Ising chain, with J₁, J₂, K and h

An infinite chain has spins σ = ±1. The energy is the sum over i of w = J₁σᵢ₋₁σᵢ + J₂σᵢ₋₂σᵢ + Kσᵢ₋₄σᵢ₋₂σᵢ − hσᵢ. Bound the least energy per site, E₀, over all sequences, for (J₁, J₂, K, h) = (1, 2, −1, 3), (4, 6, −5, 2) and (2, −1, 2, 4).

A sequence is a walk v → v′ on 16 states, the last four symbols, and w(x) is the cost of appending x. For any function u, u(v′) − u(v) telescopes, so E₀ ≥ min [w + u(v′) − u(v)] over all steps. Any cycle's mean cost is an upper bound, and the best u reaches the minimum mean cycle.

For (1, 2, −1, 3), no step is cheaper than appending + to −+−−, so E₀ ≥ −1 − 2 − 1 − 3 = −7. Let fₖ(v) = min [w + fₖ₋₁(v′)], with f₀ = 0, be the least cost of k steps from v.

v | w(+) | w(−) | f₁ | f₂ | f₃ | f₄
++++ | −1 | 1 | −1 | −2 | −5 | −6
+++− | −3 | 3 | −3 | −6 | −7 | −8
++−+ | −3 | 3 | −3 | −4 | −5 | −8
++−− | −5 | 5 | −5 | −8 | −9 | −10
+−++ | −1 | 1 | −1 | −2 | −5 | −8
+−+− | −3 | 3 | −3 | −8 | −9 | −10
+−−+ | −3 | 3 | −3 | −4 | −5 | −8
+−−− | −5 | 5 | −5 | −10 | −11 | −12
−+++ | 1 | −1 | −1 | −4 | −7 | −8
−++− | −1 | 1 | −1 | −4 | −7 | −8
−+−+ | −5 | 5 | −5 | −6 | −7 | −10
−+−− | −7 | 7 | −7 | −10 | −11 | −12
−−++ | 1 | −1 | −1 | −2 | −5 | −8
−−+− | −1 | 1 | −1 | −6 | −9 | −10
−−−+ | −5 | 5 | −5 | −6 | −7 | −10
−−−− | −7 | 7 | −7 | −12 | −13 | −14

Cutting the walk into free pieces of k steps gives E₀ ≥ min fₖ/k = −7, −6, −13/3, −7/2. Karp's algorithm finds the cycle (+++−), which gives E₀ ≤ −2, leaving gaps of 56%, 44%, 26%, 17%. Gaps are relative to the full range of the energy per site, from the minimum to the maximum mean cycle, 9. Take u = min [fₖ + 2k] over k = 0 to 4. Then no excess Δ = w + u(v′) − u(v) + 2 is negative:

v | u | Δ(+) | Δ(−)
++++ | 0 | 1 | 1
+++− | −2 | 0 | 3
++−+ | −1 | 0 | 2
++−− | −4 | 0 | 5
+−++ | 0 | 0 | 2
+−+− | −4 | 0 | 3
+−−+ | −1 | 0 | 3
+−−− | −6 | 0 | 5
−+++ | −1 | 4 | 0
−++− | −1 | 1 | 0
−+−+ | −3 | 0 | 6
−+−− | −6 | 0 | 9
−−++ | 0 | 2 | 0
−−+− | −3 | 1 | 0
−−−+ | −3 | 0 | 7
−−−− | −8 | 0 | 9

Δ vanishes along +++− → ++−+ → +−++ → −+++ → +++−, which repeats (+++−), so E₀ = (K − h)/2 = −2. The only other such cycle, (++−−), shares no state with it, so there is no residual entropy. Now vary h ≥ 0 alone. As E₀ is concave, certificates at the crossings and limits (not shown) prove the whole table.

a ground state | E₀ | range
(++−−) | −2 | 0 ≤ h ≤ 3
(+++−) | (−1 − h)/2 | 3 ≤ h ≤ 5
(+) | 2 − h | h ≥ 5

For (4, 6, −5, 2), no step is cheaper than appending + to −+−−, so E₀ ≥ −4 − 6 − 5 − 2 = −17.

v | w(+) | w(−) | f₁ | f₂ | f₃ | f₄
++++ | 3 | −3 | −3 | −8 | −9 | −14
+++− | −5 | 5 | −5 | −6 | −11 | −20
++−+ | 1 | −1 | −1 | −6 | −15 | −18
++−− | −7 | 7 | −7 | −8 | −19 | −30
+−++ | 3 | −3 | −3 | −10 | −15 | −16
+−+− | −5 | 5 | −5 | −14 | −17 | −24
+−−+ | 1 | −1 | −1 | −12 | −23 | −24
+−−− | −7 | 7 | −7 | −16 | −29 | −34
−+++ | 13 | −13 | −13 | −18 | −19 | −24
−++− | 5 | −5 | −5 | −12 | −13 | −24
−+−+ | −9 | 9 | −9 | −12 | −19 | −24
−+−− | −17 | 17 | −17 | −18 | −29 | −40
−−++ | 13 | −13 | −13 | −18 | −25 | −26
−−+− | 5 | −5 | −5 | −22 | −23 | −34
−−−+ | −9 | 9 | −9 | −22 | −27 | −34
−−−− | −17 | 17 | −17 | −26 | −39 | −44

So E₀ ≥ min fₖ/k = −17, −13, −13, −11. Karp's algorithm finds the cycle (+−−), which gives E₀ ≤ −23/3, leaving gaps of 38%, 22%, 22%, 14%. Gaps are relative to the full range, 74/3. Take u = min [fₖ + (23/3)k] over k = 0 to 4. Then no excess Δ = w + u(v′) − u(v) + 23/3 is negative:

v | u | Δ(+) | Δ(−)
++++ | 0 | 32/3 | 14/3
+++− | 0 | 8/3 | 38/3
++−+ | 0 | 26/3 | 20/3
++−− | 0 | 2/3 | 26/3
+−++ | 0 | 16/3 | 14/3
+−+− | 0 | 4/3 | 10/3
+−−+ | 0 | 10/3 | 0
+−−− | −6 | 0 | 14/3
−+++ | −16/3 | 26 | 0
−++− | 0 | 38/3 | 8/3
−+−+ | −4/3 | 0 | 18
−+−− | −28/3 | 0 | 28
−−++ | −16/3 | 62/3 | 0
−−+− | −20/3 | 18 | 0
−−−+ | −20/3 | 0 | 50/3
−−−− | −16 | 0 | 74/3

Δ vanishes along −+−− → +−−+ → −−+− → −+−−, which repeats (+−−), so E₀ = (3K + h − J₁ − J₂)/3 = −23/3. No other cycle ties. A cheapest fault, …(+−−) ++−−+−− (+−−)…, pays 10/3 on +−−+ → −−++, 8/3 on −++− → ++−− and 2/3 on ++−− → +−−+, or 20/3 in all. Now vary J₂ alone.

a ground state | E₀ | range
(+−) | J₂ − 4 | J₂ ≤ −9/2
(+++−+−) | (J₂ − 21)/3 | −9/2 ≤ J₂ ≤ 2
(+−−) | (−17 − J₂)/3 | 2 ≤ J₂ ≤ 17/2
(++−−) | −J₂ | J₂ ≥ 17/2

For (2, −1, 2, 4), no step is cheaper than appending + to −++−, so E₀ ≥ −2 − 1 − 2 − 4 = −9.

v | w(+) | w(−) | f₁ | f₂ | f₃ | f₄
++++ | −1 | 1 | −1 | −4 | −7 | −8
+++− | −5 | 5 | −5 | −8 | −9 | −16
++−+ | −3 | 3 | −3 | −4 | −11 | −14
++−− | −7 | 7 | −7 | −10 | −15 | −20
+−++ | −1 | 1 | −1 | −8 | −11 | −12
+−+− | −5 | 5 | −5 | −6 | −11 | −12
+−−+ | −3 | 3 | −3 | −8 | −13 | −14
+−−− | −7 | 7 | −7 | −8 | −17 | −18
−+++ | −5 | 5 | −5 | −6 | −9 | −12
−++− | −9 | 9 | −9 | −12 | −13 | −20
−+−+ | 1 | −1 | −1 | −6 | −7 | −12
−+−− | −3 | 3 | −3 | −6 | −11 | −16
−−++ | −5 | 5 | −5 | −10 | −11 | −14
−−+− | −9 | 9 | −9 | −10 | −15 | −16
−−−+ | 1 | −1 | −1 | −10 | −11 | −16
−−−− | −3 | 3 | −3 | −4 | −13 | −14

So E₀ ≥ min fₖ/k = −9, −6, −17/3, −5. Karp's algorithm finds the cycle (++−), which gives E₀ ≤ −11/3, leaving gaps of 67%, 29%, 25%, 17%. Gaps are relative to the full range, 8. Take u = min [fₖ + (11/3)k] over k = 0 to 4. Then no excess Δ = w + u(v′) − u(v) + 11/3 is negative:

v | u | Δ(+) | Δ(−)
++++ | 0 | 8/3 | 10/3
+++− | −4/3 | 0 | 14/3
++−+ | 0 | 0 | 16/3
++−− | −16/3 | 0 | 10
+−++ | −2/3 | 2 | 0
+−+− | −4/3 | 0 | 26/3
+−−+ | −2 | 0 | 10/3
+−−− | −6 | 0 | 44/3
−+++ | −4/3 | 0 | 26/3
−++− | −16/3 | 0 | 38/3
−+−+ | 0 | 4 | 4/3
−+−− | −4/3 | 0 | 2
−−++ | −8/3 | 0 | 6
−−+− | −16/3 | 0 | 50/3
−−−+ | −8/3 | 14/3 | 0
−−−− | −2 | 0 | 20/3

Δ vanishes along −++− → ++−+ → +−++ → −++−, which repeats (++−), so E₀ = (−J₁ − J₂ − 3K − h)/3 = −11/3. No other cycle ties. A cheapest fault, …(++−) ++++−++− (++−)…, pays 2 on +−++ → −+++ and 10/3 on ++++ → +++−, or 16/3 in all. Now vary h ≥ 0 alone.

a ground state | E₀ | range
(+−) | −3 | 0 ≤ h ≤ 2
(++−) | (−7 − h)/3 | 2 ≤ h ≤ 8
(+) | 3 − h | h ≥ 8